Four strictly correlated electrons in a row of three model atoms

On a continuous line, the density ρ is a sum of normalized peaks, with weights 1 for exp(−|x|), 2 for exp(−|x − 5|) and 1 for exp(−|x − 11|). Pairs at distance d repel with w = 1/d. V is the least mean repulsion of any plan, a joint distribution of the four positions with density ρ.

Bounds on the repulsion are rounded outwards (lower ones down, upper ones up), but the terms of a sum to the nearest. Gaps come from the printed numbers.

Let N(x) be the mean number to the left of x. For falling, convex w, Seidl's plan is optimal (Colombo, De Pascale and Di Marino): draw t uniformly from (0, 1), and put the electrons where N(x) = t, t + 1, t + 2 and t + 3. It keeps the count in every interval as steady as whole numbers allow. Here the electrons' territories meet at x = 2.15, 5.00 and 8.35.

To bound its energy, cut t into K equal slices. Since w is convex, a pair's mean repulsion in a slice is at least w at its mean distance (Jensen), and at most the chord of w there, drawn across all distances that the positions' ranges allow (w at the least, if they are unbounded). For K = 5, with the chords from unrounded positions:
t | ranges of the positions | mean positions | repulsion ≥ | ≤
0 to 0.2 | −∞ to −0.93, 2.15 to 3.46, 5.00 to 5.22, 8.35 to 10.11 | −1.93, 2.89, 5.11, 9.41 | 0.2075 + 0.1420 + 0.0882 + 0.4505 + 0.1534 + 0.2326 ≥ 1.274 | 1.517
0.2 to 0.4 | −0.93 to −0.24, 3.46 to 4.10, 5.22 to 5.51, 10.11 to 10.78 | −0.543, 3.815, 5.361, 10.485 | 0.2295 + 0.1694 + 0.0907 + 0.6468 + 0.1499 + 0.1952 ≥ 1.481 | 1.552
0.4 to 0.6 | −0.24 to 0.20, 4.10 to 4.50, 5.51 to 5.91, 10.78 to 11.23 | −0.015, 4.313, 5.698, 11.006 | 0.2311 + 0.1750 + 0.0907 + 0.7220 + 0.1494 + 0.1884 ≥ 1.556 | 1.624
0.6 to 0.8 | 0.20 to 0.84, 4.50 to 4.78, 5.91 to 6.58, 11.23 to 11.92 | 0.4906, 4.6456, 6.2114, 11.5350 | 0.2407 + 0.1748 + 0.0905 + 0.6387 + 0.1452 + 0.1878 ≥ 1.477 | 1.549
0.8 to 1 | 0.84 to 2.15, 4.78 to 5.00, 6.58 to 8.35, 11.92 to ∞ | 1.417, 4.896, 7.291, 12.921 | 0.2874 + 0.1702 + 0.0869 + 0.4175 + 0.1246 + 0.1776 ≥ 1.264 | 1.500

Averaging over the slices, with the last upper bound standing for V in gap/V:
K | V ≥ | V ≤ | gap/V | time
1 | 1.37 | no bound | – | 0.01 s
2 | 1.38 | 2.20 | 58% | 0.01 s
5 | 1.4104 | 1.5484 | 9.7% | 0.03 s
20 | 1.4184 | 1.4308 | 0.87% | 0.09 s
100 | 1.41931 | 1.42035 | 0.073% | 0.5 s
500 | 1.419388 | 1.419508 | 0.0085% | 2 s

The dual certificate is the Kantorovich potential u, whose slope at x is the leftward force from the other electrons when one is at x. With u(−∞) = 0, uncertified and from unrounded positions:
x | ρ | N(x) | the others | u′ | u
−3 | 0.025 | 0.025 | 2.4, 5.0, 8.7 | 0.06 | 0.40
−2 | 0.069 | 0.069 | 2.7, 5.1, 9.2 | 0.07 | 0.47
−1 | 0.19 | 0.186 | 3.4, 5.2, 10.0 | 0.09 | 0.55
0 | 0.51 | 0.507 | 4.3, 5.7, 11.0 | 0.09 | 0.64
1 | 0.20 | 0.834 | 4.8, 6.8, 12.1 | 0.11 | 0.74
2 | 0.12 | 0.982 | 5.0, 8.1, 14.3 | 0.15 | 0.86
3 | 0.16 | 1.111 | −1.5, 5.1, 9.6 | 0.20 | 1.01
4 | 0.38 | 1.359 | −0.3, 5.4, 10.7 | 0.45 | 1.32
5 | 1.0 | 1.998 | 2.1, 8.3, 16.5 | −0.02 | 1.70
6 | 0.37 | 2.634 | 0.3, 4.6, 11.3 | −0.47 | 1.29
7 | 0.14 | 2.873 | 1.2, 4.9, 12.4 | −0.22 | 0.96
8 | 0.075 | 2.975 | 1.9, 5.0, 14.0 | −0.11 | 0.80
9 | 0.086 | 3.049 | −2.3, 2.6, 5.1 | −0.10 | 0.70
10 | 0.19 | 3.177 | −1.1, 3.4, 5.2 | −0.07 | 0.61
11 | 0.50 | 3.498 | 0.0, 4.3, 5.7 | −0.07 | 0.55
12 | 0.18 | 3.815 | 0.9, 4.8, 6.7 | −0.06 | 0.48
13 | 0.068 | 3.932 | 1.6, 4.9, 7.5 | −0.06 | 0.42
14 | 0.025 | 3.975 | 1.9, 5.0, 8.0 | −0.05 | 0.37

Moving the peaks, with their shapes fixed (K = 200):
centres | V ≥ | V ≤
0, 2.5, 5.5 | 2.29114 | 2.29177
0, 3.75, 8.25 | 1.72481 | 1.72530
0, 7.5, 16.5 | 1.11859 | 1.11891
0, 10, 22 | 0.97405 | 0.97436